A moment hierarchy for spins 1/2 on a polyhedron of 4 triangles, 8 quadrilaterals and 8 pentagons

All 24 sites have spin s = 1/2. H = Σ J Sᵢ·Sⱼ over 42 bonds:
J = 1 on the path 1–2–…–24, 1–15, 1–23, 2–6, 3–24, 4–9, 5–8, 7–9, 7–12, 7–14, 7–15, 9–20, 9–21, 10–19, 11–17, 13–16, 15–21, 15–22, 18–21, 21–24
It has 1.7×10⁷ states and 8 site symmetries. Enclose its ground-state energy E₀.

Bounds are rounded outwards (lower ones down, upper ones up). Gaps and percentages come from the printed bounds.

Luttinger–Tisza. As a matrix, J + diag(μ) ⪰ 0 for μ = 2.63 on {1,4,6,10,12,16,18,24}, 2.24 on {2,3,11,17}, 2.66 on {5,13,19,23}, 2.88 on {7,9,15,21} and 2.65 on {8,14,20,22}. Then H + ½Σ μSᵢ² is a sum of squares, and E₀ ≥ −½Σ μ s(s+1) = −½(8×2.63×0.75 + 4×2.24×0.75 + 4×2.66×0.75 + 4×2.88×0.75 + 4×2.65×0.75) ≥ −23.535. With s² instead, unentangled states have ⟨H⟩ ≥ −7.845.

Or split H into solvable pieces and their symmetry images, and add up the minima. S(A) sums the spins on the sites A:
  0.5 S₇·S(6,8,9,12,14) ≥ −0.5×(1/2)×(5/2 + 1) = −0.875 [8 images]
  0.5 S₂·S(1,3,6) ≥ −0.5×(1/2)×(3/2 + 1) = −0.625; likewise S₃·S(2,4,24), S₁₁·S(10,12,17) and S₁₇·S(11,16,18)
  S₅·S(4,6,8) ≥ −(1/2)×(3/2 + 1) = −1.25; likewise S₁₃·S(12,14,16), S₁₉·S(10,18,20) and S₂₃·S(1,22,24)
  0.5 S₂·S(1,6) ≥ −0.5×(1/2)×(1 + 1) = −0.5; likewise S₃·S(4,24), S₁₁·S(10,12) and S₁₇·S(16,18)
Pairs in several pieces get their full J: 2×0.5 = 1 on 1–2, 1–15, 2–3, 7–8, 7–9 (and pairs equivalent by symmetry). So E₀ ≥ −8×0.875 − 4×0.625 − 4×1.25 − 4×0.5 = −16.5. Luttinger–Tisza's optimum would make S₅·S(4,6,8) ≈ −1.99, below its minimum.

Singlets on 1–23, 2–6, 3–24, 4–9, 5–8, 7–14, 10–19, 11–12, 13–16, 15–22, 17–18, 20–21 give E₀ ≤ −12×0.75 = −9.

Matrix-product states of spin 0 keeping 10, 30, 100 and 300 multiplets (6 s) certify E₀ ≤ −12.338, −12.669, −12.722 and −12.723. From below, minimize ⟨H⟩ over moments that obey ⟨O†O⟩ ≥ 0 for O in a growing span of operators, and two commutator conditions that any ground state meets. Quadratics are Sᵢ·Sⱼ, Sᵢ×Sⱼ and the symmetric traceless tensors SᵢᵃSⱼᵇ. Gaps are relative to the best trial energy, −12.723:
  the identity and the 24 spins, which is Luttinger–Tisza with the best μ (45 moments, <0.1 s): E₀ ≥ −23.525, gap 85%
  + quadratics on the 42 bonds (354 moments, 0.2 s): E₀ ≥ −13.984, gap 9.9%
  + ⟨[H, Sᵢ·Sⱼ×Sₖ]⟩ = 0 on connected sites, where it needs no new moments (354 moments, 0.1 s): E₀ ≥ −13.981, gap 9.9%
  + ⟨[O†, [H, O]]⟩ ≥ 0 on bonds (379 moments, 0.3 s): E₀ ≥ −13.753, gap 8.1%
So −0.5731 ≤ E₀/24 ≤ −0.5301. Entanglement gains at least −7.845 + 12.723 = 4.878, and the enclosure's width, 1.03, is 21% of that.

The quadratics gain 9.541 in reaching −13.984. That bound barely changes without Sᵢ·Sⱼ, falls to −15.522 (16% of the gain lost) without Sᵢ×Sⱼ and barely changes without the tensors.

Uncertified mean ⟨Sᵢ·Sⱼ⟩ in the last relaxation (trial state in brackets), for 58 of the 276 pairs:
  distance 1: −0.385 (−0.424) on 8 pairs like 1–2, −0.367 (−0.352) on 8 pairs like 1–15, −0.362 (−0.316) on 8 pairs like 1–23, −0.305 (−0.004) on 2 pairs like 2–3, −0.446 (−0.452) on 4 pairs like 5–8, −0.314 (−0.309) on 8 pairs like 7–8, 0.015 (0.073) on 4 pairs like 7–9
  distance 2: 0.066 (−0.044) on 8 pairs like 1–3
  distance 3: −0.033 (0.048) on 4 pairs like 1–4
  distance 4: −0.026 (0.057) on 4 pairs like 1–10
The pieces' gap of 30% arises as the trial state's unrounded correlations give 0.5 S₇·S(6,8,9,12,14) ≈ −0.62 against −0.875, 0.5 S₂·S(1,3,6) ≈ −0.43 against −0.625, S₅·S(4,6,8) ≈ −1.08 against −1.25 and 0.5 S₂·S(1,6) ≈ −0.42 against −0.5.

With ⟨H⟩ at most the trial energy, quadratics and commutators certify that in any ground state ⟨Sᵢ·Sⱼ⟩, averaged over the 4 pairs like 7–9, is in [−0.409, 0.245], which leaves its sign open. Likewise S(S+1) ≤ 24.7, so the total spin is at most 4.